Weighted clusters for the SU(4) Heisenberg model on a bond-depleted triangular lattice, J = (1, 1, 1, 1)

SU(4) spins, each with four colours, sit on an infinite triangular lattice with 1/5 of its bonds removed. Its 2D cell has five sites (A1, A2, B, C1, C2), and A1(1,0) is A1 shifted by (1,0) cells. Each cell's twelve bonds form four symmetry classes:
class 1, J₁ = 1: A1–A1(1,0), A2–A2(1,0) (making chains)
class 2, J₂ = 1: B–C1, B–C1(−1,0), B–C2, B–C2(−1,0) (making one-dimensional strands)
class 3, J₃ = 1: A1–C2(0,−1), A1–C2(−1,−1), A2–C1, A2–C1(−1,0) (making chains)
class 4, J₄ = 1: A1–A2, A1–A2(−1,0) (making chains)
H = Σ J Pᵢⱼ counts each bond once. Pᵢⱼ swaps two sites' colours. Bound the ground-state energy per site, e.

Bounds are rounded outwards (lower ones down, upper ones up). Unless stated otherwise, gaps and percentages come from the printed numbers.

Let p₁, p₂, p₃, p₄ be the means of ⟨P⟩ over each class. Then e = 0.4 p₁ + 0.8 p₂ + 0.8 p₃ + 0.4 p₄. The contents of Young diagrams with at most four rows show 4p₂ ≥ −3 on a four-arm star (B, C1, C2, C1(−1,0), C2(−1,0)), 2p₂ + 2p₃ ≥ −3 on a four-arm star (C1, A2, B, A2(1,0), B(1,0)) and 2p₁ + 2p₃ + 2p₄ ≥ −3 on a six-arm star (A1, A2, A1(1,0), A1(−1,0), A2(−1,0), C2(0,−1), C2(−1,−1)). Multiplying by 0.1, 0.2 and 0.2 and summing gives e ≥ −1.5000.

Any state bounds e from above. These repeat a unit along the given cell vectors, perhaps with commuting or disjoint gates on top, so that interval arithmetic can evaluate them on the infinite lattice.
optimized unit | repeated by | e ≤
ten unentangled spins | (2,0) (1,−1) | 10⁻⁶
two 8-site and one 4-site cluster | (2,0) (1,−2) | −0.7922
two 8-site and one 4-site cluster joined by nine 2-site gates | (2,0) (1,−2) | −0.7963

For Anderson's cluster bound, spread one cell's total couplings, 2 for p₁, 4 for p₂, 4 for p₃ and 2 for p₄, over the matching terms in a cluster, to make an operator W. Averaged over its symmetry copies, ⟨W⟩ = 5e in the ground state, so e ≥ λ/5 for its lowest eigenvalue λ. The weights can be tuned, and other terms added with weights that cancel over equivalent places, since neither changes that average. These are four of 20 clusters tried with tuned weights, each the best trade-off of bound and simplicity in its size range, except II, picked as a weaker contrast:
I, a class-3 bond with five of its seven neighbours: A1, C2(0,−1), A1(1,0), A2, C2(−1,−1), B(0,−1), A2(−1,0)
II, C1 with its four neighbours and two further sites: C1, A2, A2(1,0), B, B(1,0), A1, A1(2,0)
III, a class-3 bond with its seven neighbours: A1, C2(0,−1), A1(1,0), A2, A2(−1,0), A1(−1,0), C2(−1,−1), B(0,−1), B(1,−1)
IV, A1 with its six neighbours and three further sites: A1, C2(0,−1), C2(−1,−1), B(0,−1), A1(1,0), A1(−1,0), A2, A2(−1,0), B(1,−1), B(−1,−1)

The table has certified lower bounds on e, with the number of free weights in brackets. The gap is from a row's best bound to the best trial state's energy, relative to 1.3963, that state's depth below the infinite-temperature energy 0.6.
cluster | sites | bonds by class | equal weights | tuned weights | added pair terms | added three-site terms | gap | seconds
I | 7 | 2+2+3+3 | −1.6831 | −1.5880 (6) | −1.5808 (9) | −1.5756 (20) | 56% | 0.8
II | 7 | 1+2+2+2 | −1.7114 | none free | none free | none free | 66% | 0.1
III | 9 | 3+3+4+4 | −1.5183 | −1.3678 (10) | −1.3232 (19) | not run | 38% | 2
IV | 10 | 3+4+4+4 | −1.4942 | −1.3217 (4) | −1.2927 (7) | not run | 36% | 6
On IV, tuned weights close 25% of the gap from −1.4942 and added pair terms 4.2%.

Number the sites of IV from 1 to 10. Each row's terms share its weight evenly.
for | terms | equal weight | mean in a ground state of that W | tuned weight
p₁ | 1–5, 1–6 | 4/3 | −0.567 | 1.948
p₁ | 7–8 | 2/3 | −0.883 | 0.052
p₂ | 2–4, 3–4 | 2 | −0.570 | 2.439
p₂ | 2–9, 3–10 | 2 | −0.909 | 1.561
p₃ | 1–2, 1–3 | 2 | −0.330 | 3.459
p₃ | 2–5, 3–6 | 2 | −0.893 | 0.541
p₄ | 1–7, 1–8 | 1 | −0.429 | 1.825
p₄ | 5–7, 6–8 | 1 | −0.292 | 0.175
Equal weights let p₃ be −0.893 on 2–5 but −0.330 on the equivalent 1–2. Tuning gives these two terms the weights 0.27 and 1.7, and both means become −0.349 in a mixture of the tuned W's lowest states. For the Young diagrams [3,3,2,2], [4,2,2,2], [3,3,3,1], [4,3,2,1], [5,2,2,1], W's lowest levels are −6.6083, −6.6082, −6.4466, −6.3682, −6.1996, and no other sector goes below the least of them. With these rounded weights, interval Cholesky factorization proves W ≥ −6.6084, so e ≥ −1.3217.

That optimum still tells apart operators that the lattice makes equivalent. Added terms equalize the sets (a) and (b) in turn, each the best of up to four tried, using two of the three further free weights.
set | added terms | mean just before its turn | weight
(a) | P on 1–4 | 0.276 | 0.28
(a) | P on 5–9, 6–10 | −0.204 | −0.28
(b) | P on 1–9, 1–10 | 0.504 | 0.33
(b) | P on 4–5, 4–6 | 0.192 | −0.33
The eight earlier weights are now 1.99, 0.01, 2.48, 1.52, 3.13, 0.87, 1.98, 0.02. With this rounding, W ≥ −6.4674, so e ≥ −1.2935, a gain of 0.0282. With unrounded weights, the two steps bring 55% and 45% of the gain. The table's −1.2927 comes from a separate certificate, with all seven free weights tuned to seven decimals.

The best lower bound is the table's entry for IV with added pair terms, whose certificate isn't printed. So −1.2927 ≤ e ≤ −0.7963, which is 0.7963 to 1.2927 below the unentangled state's 0.
uncertified mean | optimum of cluster IV | best trial state | difference × coefficient in e
p₁ | −0.5311 | −0.2588 | 0.1089
p₂ | −0.7289 | −0.3552 | 0.2990
p₃ | −0.3678 | −0.3365 | 0.0250
p₄ | −0.5071 | −0.3485 | 0.0634
The last column adds up to 0.4963, which differs from cluster IV's gap of 0.4964 owing to rounding.

Retuning cluster I, without added terms, at other values of J₄ gives these bounds, beside its uncertified means:
J₄ | e ≥ | p₁ | p₂ | p₃ | p₄
0.25 | −1.4622 | −0.99 | −0.83 | −0.48 | −0.20
0.5 | −1.4880 | −0.97 | −0.86 | −0.44 | −0.32
0.75 | −1.5290 | −0.90 | −0.89 | −0.38 | −0.51
1.25 | −1.6579 | −0.86 | −0.93 | −0.25 | −0.74
1.5 | −1.7354 | −0.88 | −0.94 | −0.19 | −0.81
2 | −1.9051 | −0.92 | −0.95 | −0.09 | −0.88